Klein–Gordon levels of a kaon bound to a uniformly charged Kr nucleus, from both sides

In the continuum in three dimensions (ħ = c = 1, unit mass), (E − V)²ψ = (1 − ∇²)ψ with V = −0.263(3 − r²/169)/26 for r < 13 and −0.263/r beyond. This models a fixed nucleus with Z = 36, with rounded parameters and no other forces, and mc² is taken as 493.7 MeV. Bound the lowest positive E for ℓ = 0, ℓ = 1 and ℓ = 2. Errors are relative to the binding energy 1 − E.

Bounds are rounded outwards (lower ones down, upper ones up). Errors come from the printed numbers.

In each sector, and for any φ(r), completing a square gives 1 − ∇² ≥ M = 1 + φ′ + (2ℓ + 2)φ/r − φ². A solution needs (E − V)² ≥ M somewhere, and V ≤ 0, so E ≥ inf L with L = V + √M. From above, a trial energy E < 1 is at or above the level once ⟨(E − V)²⟩ ≥ 1 + ⟨p²⟩ in some state, so any reduced radial function u gives E ≤ ⟨V⟩ + √(1 + ⟨p²⟩ − ⟨V²⟩ + ⟨V⟩²). From a simple start, and with coefficients from convex optimization, each step adds the term that does best and can be rounded and proved in interval arithmetic, with near ties going to the shorter formula. A few of the others, picked by rank, are compared with it, using unrounded and uncertified optima. The tables give L at a few radii, the lower bound's error, and the time to round and prove it. Errors are measured from the middle of a validated node count's interval.

Take ℓ = 0. As V ≥ −0.263/r, N = ½ + √(0.25 − 0.069169) ≈ 0.925242 gives E ≥ N/√(N² + 0.069169) ≥ 0.9618 (151%).
1. With φ = 0.1, M = 0.2/r + 0.99 and L ≥ 0.9805, tightest at r ≈ 9.4.
2. Adding e^(−0.1r) removes 70% of the error. That gain would be 98% as large with r e^(−0.2r) and 46% with r e^(−0.5r). With φ = 0.17 − 0.17e^(−0.1r), M = 0.34/r + 0.9711 − 0.34e^(−0.1r)/r + 0.0748e^(−0.1r) − 0.0289e^(−0.2r) and L ≥ 0.9835, tightest at r ≈ 11.
3. Adding 1/(10 + r) removes 72% of the error. That gain would be 82% as large with r/(5 + r) and 22% with r/(4 + r²). With φ = −0.06 − 0.868e^(−0.1r) + 9.572/(10 + r), M = −0.12/r + 0.9964 − 1.736e^(−0.1r)/r − 0.01736e^(−0.1r) − 0.753424e^(−0.2r) + 19.144/(r(10 + r)) + 1.14864/(10 + r) + 16.616992e^(−0.1r)/(10 + r) − 101.195184/(10 + r)² and L ≥ 0.98443, tightest at r ≈ 2.9, 12 and 21.
4. Adding r e^(−0.5r) removes 33% of the error. That gain would be 72% as large with r/√(100 + r²) and 46% with r/√(25 + r²). The constant drops out. With φ = −0.719e^(−0.1r) + 7.19/(10 + r) + 0.019r e^(−0.5r), φ′ + 2φ/r = 0.0719(r − 20)e^(−0.1r)/r + 7.19(20 + r)/(r(10 + r)²) + 0.0095(6 − r)e^(−0.5r) and L ≥ 0.98455, tightest at r ≈ 4.2, 11 and 23.
A node count gives 0.9847902 < E < 0.9847903.
step | L(2) | L(6.6) | L(12) | L(19) | L(30) | error | time
1 | 1.0139 | 0.9824 | 0.9816 | 0.9864 | 0.9896 | 28% | 20 ms
2 | 0.9916 | 0.9856 | 0.9837 | 0.9846 | 0.9840 | 8.5% | 60 ms
3 | 0.98521 | 0.98523 | 0.98445 | 0.98450 | 0.98566 | 2.4% | 0.1 s
4 | 0.98617 | 0.98475 | 0.98463 | 0.98479 | 0.98520 | 1.6% | 0.2 s
u = r e^(−0.11r) has ⟨p²⟩ = 0.0121, ⟨V⟩ ≈ −0.020525 and ⟨V²⟩ ≈ 0.000467, so the root is about 1.006009 and E ≤ 0.98549 (4.6%). u = r e^(−0.209√(r² + 400)) has ⟨p²⟩ ≈ 0.0120984, ⟨V⟩ ≈ −0.0212127 and ⟨V²⟩ ≈ 0.0004829, so the root is about 1.0060147 and E ≤ 0.984802 (0.077%). The Schrödinger level, near 0.9848252 with its rest mass, is too high by about 0.23%.

Take ℓ = 1. As V ≥ −0.263/r, N = ½ + √(2.25 − 0.069169) ≈ 1.97676 gives E ≥ N/√(N² + 0.069169) ≥ 0.99126 (12%).
1. With φ = 0.13, M = 0.52/r + 0.9831 and L ≥ 0.99125, tightest at r ≈ 13.
2. Adding e^(−0.2r) removes 53% of the error. That gain would be 92% as large with r/(400 + r²). With φ = 0.1257 − 0.125e^(−0.2r), M = 0.5028/r + 0.98419951 − 0.5e^(−0.2r)/r + 0.056425e^(−0.2r) − 0.015625e^(−0.4r) and L ≥ 0.99174, tightest at r ≈ 13 and 26.
3. Adding e^(−0.5r) removes 61% of the error. That gain would be 99% as large with r/√(4 + r²). With φ = 0.1223 − 0.28e^(−0.2r) + 0.36e^(−0.5r), M = 0.4892/r + 0.98504271 − 1.12e^(−0.2r)/r + 0.124488e^(−0.2r) − 0.0784e^(−0.4r) + 1.44e^(−0.5r)/r − 0.268056e^(−0.5r) + 0.2016e^(−0.7r) − 0.1296e^(−r) and L ≥ 0.99201, tightest at r ≈ 12 and 30.
A node count gives 0.99218065 < E < 0.99218066.
step | L(6) | L(13) | L(20) | L(31) | L(50) | error | time
1 | 1.00610 | 0.99125 | 0.99139 | 0.99145 | 0.99148 | 12% | 30 ms
2 | 1.00063 | 0.99176 | 0.99179 | 0.99177 | 0.99186 | 5.6% | 90 ms
3 | 0.99261 | 0.99213 | 0.99220 | 0.99202 | 0.99215 | 2.2% | 0.2 s
u = r² e^(−0.11r) has ⟨p²⟩ = 0.0121, ⟨V⟩ ≈ −0.013726 and ⟨V²⟩ ≈ 0.000223, so the root is about 1.006015 and E ≤ 0.99229 (1.4%). u = r² e^(−0.127√(r² + 100)) has ⟨p²⟩ ≈ 0.01241603, ⟨V⟩ ≈ −0.01398940 and ⟨V²⟩ ≈ 0.00022619, so the root is about 1.00617371 and E ≤ 0.9921844 (0.048%).

Take ℓ = 2. As V ≥ −0.263/r, N = ½ + √(6.25 − 0.069169) ≈ 2.98613 gives E ≥ N/√(N² + 0.069169) ≥ 0.996143 (0.41%).
1. With φ = 0.0882, M = 0.5292/r + 0.99222076 and L ≥ 0.996099, tightest at r ≈ 13 and ∞.
2. Adding r/(4 + r²) removes 73% of the error. That gain would be 99.7% as large with 1/(2 + r). With φ = 0.08773 + 0.014r/(4 + r²), M = 0.52638/r + 0.9923034471 + 0.098/(4 + r²) − 0.00245644r/(4 + r²) − 0.028196r²/(4 + r²)² and L ≥ 0.996143, tightest at r ≈ 13.
A node count gives 0.996158925 < E < 0.996158926.
step | L(10) | L(25) | L(38) | L(55) | L(80) | error | time
1 | 0.997961 | 0.996152 | 0.996148 | 0.996139 | 0.996130 | 1.6% | 20 ms
2 | 0.998081 | 0.996144 | 0.996144 | 0.996144 | 0.996144 | 0.41% | 90 ms
u = r³ e^(−0.087r) has ⟨p²⟩ = 0.007569, ⟨V⟩ ≈ −0.00761145 and ⟨V²⟩ ≈ 0.00006885, so the root is about 1.00377193 and E ≤ 0.9961605 (0.041%). u = r³ e^(−0.0879√(r² + 16)) has ⟨p²⟩ ≈ 0.007605874, ⟨V⟩ ≈ −0.007630835 and ⟨V²⟩ ≈ 0.000069008, so the root is about 1.003790364 and E ≤ 0.99615953 (0.016%).

Without the node counts, the best bounds above put the steps from one of these levels to the next between 3.55 and 3.77 MeV, and between 1.954 and 2.049 MeV.